How a potential on C6 polarizes the rest of 2-cyanofuran

2-Cyanofuran, C₅H₃NO, is the planar ring O–C(CN)–CH–CH–CH, numbered 1 to 5 in that order, with C6–N7 on C2. The ring atoms lie on a circle in the yz plane, with z pointing from its centre to O1 and numbers increasing from +z towards +y, and outside bonds are radial. It has O1–C2 = 1.35, C2–C3 = 1.39, C3–C4 = 1.42, C4–C5 = 1.38, C5–O1 = 1.34, C2–C6 = 1.42, C6–N7 = 1.16 and C–H = 1.09 Å. Ĥ is the Coulomb Hamiltonian of 8 π electrons (40 more are frozen) in 7 orbitals: π₁² π₂² π₃² π₄² of Hartree–Fock (RHF) in cc-pVDZ, and the 3 virtual π combinations closest to the STO-3G space. Its rounded integrals define a finite-basis problem, not the continuum one. Energies are in Eh, with totals counted from E(RHF) = −320.372 Eh. The Fock levels are π₁ −0.678 (59% on O1), π₂ −0.506 (43% on C6), π₃ −0.421 (38% on C4), π₄ −0.340 (32% on C2), π₅ 0.165 (22% each on C3 and C5), π₆ 0.298 (41% on C4) and π₇ 0.405 (37% on C6). Percentages are uncertified weights of orbitals on atoms and, below, of vectors in excitations i → a of the RHF determinant (only the largest are listed).

ψ is the lowest of 490 ¹A′ states (in Cs), with energy E₀. Let O_b be the number of π electrons on atom b, in Löwdin-orthogonalized projections of the valence STO-3G functions. Adding −εO_a to Ĥ, where a is C6, changes ⟨O_b⟩ by εR_b to first order. Bound R_b, first when b is N7. Bounds are rounded outwards. Widths are taken from the printed bounds; other table entries, intermediate steps and diagnostics use unrounded values.

As an exception, the self-response's ratio to the uncoupled one comes from the printed numbers. Its range is rounded outwards.

R_b = 2⟨f|K⁻¹|g⟩, where K = Ĥ − E₀, and f and g are the parts of O_aψ and O_bψ orthogonal to ψ. An untimed diagonalization, then verified, supplies ψ and the gap in K ⪰ Δ for each symmetry in which f has a part:
symmetry | states | lowest state | Δ | f consists of | ‖f‖ | ‖g‖ | ⟨f, g⟩
¹A′ | 489 | 36% π₃ → π₅ | 0.291 | 63% π₂ → π₇ and 13% π₂ → π₅ | 0.5977 | 0.5773 | −0.303

For any x and y, with residuals r = f − Kx and s = g − Ky, J = ⟨f, y⟩ + ⟨x, s⟩ is off by ⟨r|K⁻¹|s⟩. As ‖2K⁻¹ − 1/Δ‖ ≤ 1/Δ, R_b lies in 2J + (⟨r, s⟩ ± ‖r‖‖s‖)/Δ (Barnsley–Robinson). With x = y = 0 this is (−0.3030 ± 0.5977×0.5773)/0.291 ≈ [−2.23, 0.15]. Taking x = f/ω, with f's mean excitation energy ω = 0.647, and y likewise, gives −0.9801 + (−0.006811 ± 0.08186×0.1125)/0.291 ≈ [−1.036, −0.971]. Later rows make J stationary in larger spaces: the span of O_cψ over all atoms c, or excitations of the determinant. Widths are relative to the uncertified R_b = −1.01.
x and y | dimension | ms | 2J | centre shift | ± | R_b | relative width | R_a
x = y = 0 | 0 | 2 | 0 | −1.041 | 1.186 | [−2.23, 0.15] | 236% | [0.00, 2.46]
x ∝ f, y ∝ g | 1 | 3 | −0.9801 | −0.0234 | 0.0316 | [−1.036, −0.971] | 6.4% | [1.104, 1.151]
span of all O_cψ | 6 | 3 | −0.994 | −0.0117 | 0.0147 | [−1.021, −0.991] | 3.0% | [1.112, 1.144]
singles | 12 | 6 | −0.862 | −0.317 | 0.376 | [−1.56, −0.80] | 75% | [0.96, 1.70]
up to doubles | 90 | 6 | −0.872 | −0.308 | 0.339 | [−1.52, −0.84] | 67% | [0.98, 1.66]
up to triples | 254 | 5 | −1.0012 | −0.0151 | 0.0188 | [−1.036, −0.997] | 3.9% | [1.123, 1.160]
up to quadruples | 419 | 11 | −1.0028 | −0.0104 | 0.0107 | [−1.025, −1.002] | 2.3% | [1.125, 1.148]
up to quintuples | 479 | 13 | −1.005585 | −0.00008 | 0.000092 | [−1.00576, −1.00557] | 0.019% | [1.12862, 1.12876]

The 6 vectors made from the correlated ψ give an interval 23 times narrower than the 90 excitations of the determinant.

For all atoms, beside the uncertified sum over uncoupled RHF orbitals:
b | bonds from C6 | ⟨f, g⟩ | uncoupled | x ∝ f, y ∝ g | span of all O_cψ | up to quintuples | first of all the trial spaces to fix the sign
C6 | 0 | 0.3572 | 1.180 | [1.104, 1.151] | [1.112, 1.144] | [1.12862, 1.12876] | x ∝ f, y ∝ g
C2 | 1 | −0.0567 | −0.068 | [−0.22, −0.11] | [−0.208, −0.134] | [−0.17047, −0.17014] | x ∝ f, y ∝ g
N7 | 1 | −0.3030 | −1.101 | [−1.036, −0.971] | [−1.021, −0.991] | [−1.00576, −1.00557] | x ∝ f, y ∝ g
O1 | 2 | −0.0003 | 0.003 | [−0.031, 0.045] | [−0.023, 0.037] | [0.00651, 0.00700] | up to quintuples
C3 | 2 | 0.0022 | −0.001 | [−0.014, 0.062] | [−0.002, 0.054] | [0.02535, 0.02557] | up to quadruples
C4 | 3 | 0.0003 | −0.003 | [−0.026, 0.034] | [−0.021, 0.027] | [0.00273, 0.00296] | up to quintuples
C5 | 3 | 0.0004 | −0.010 | [−0.036, 0.053] | [−0.021, 0.047] | [0.01206, 0.01238] | up to quintuples

Alternation of the sign with the number of bonds provably fails at C4 and C5. The uncoupled estimate has the wrong sign at C3, C4 and C5. By the best bounds on R_a, the self-response is 0.95 to 0.96 times the uncoupled one.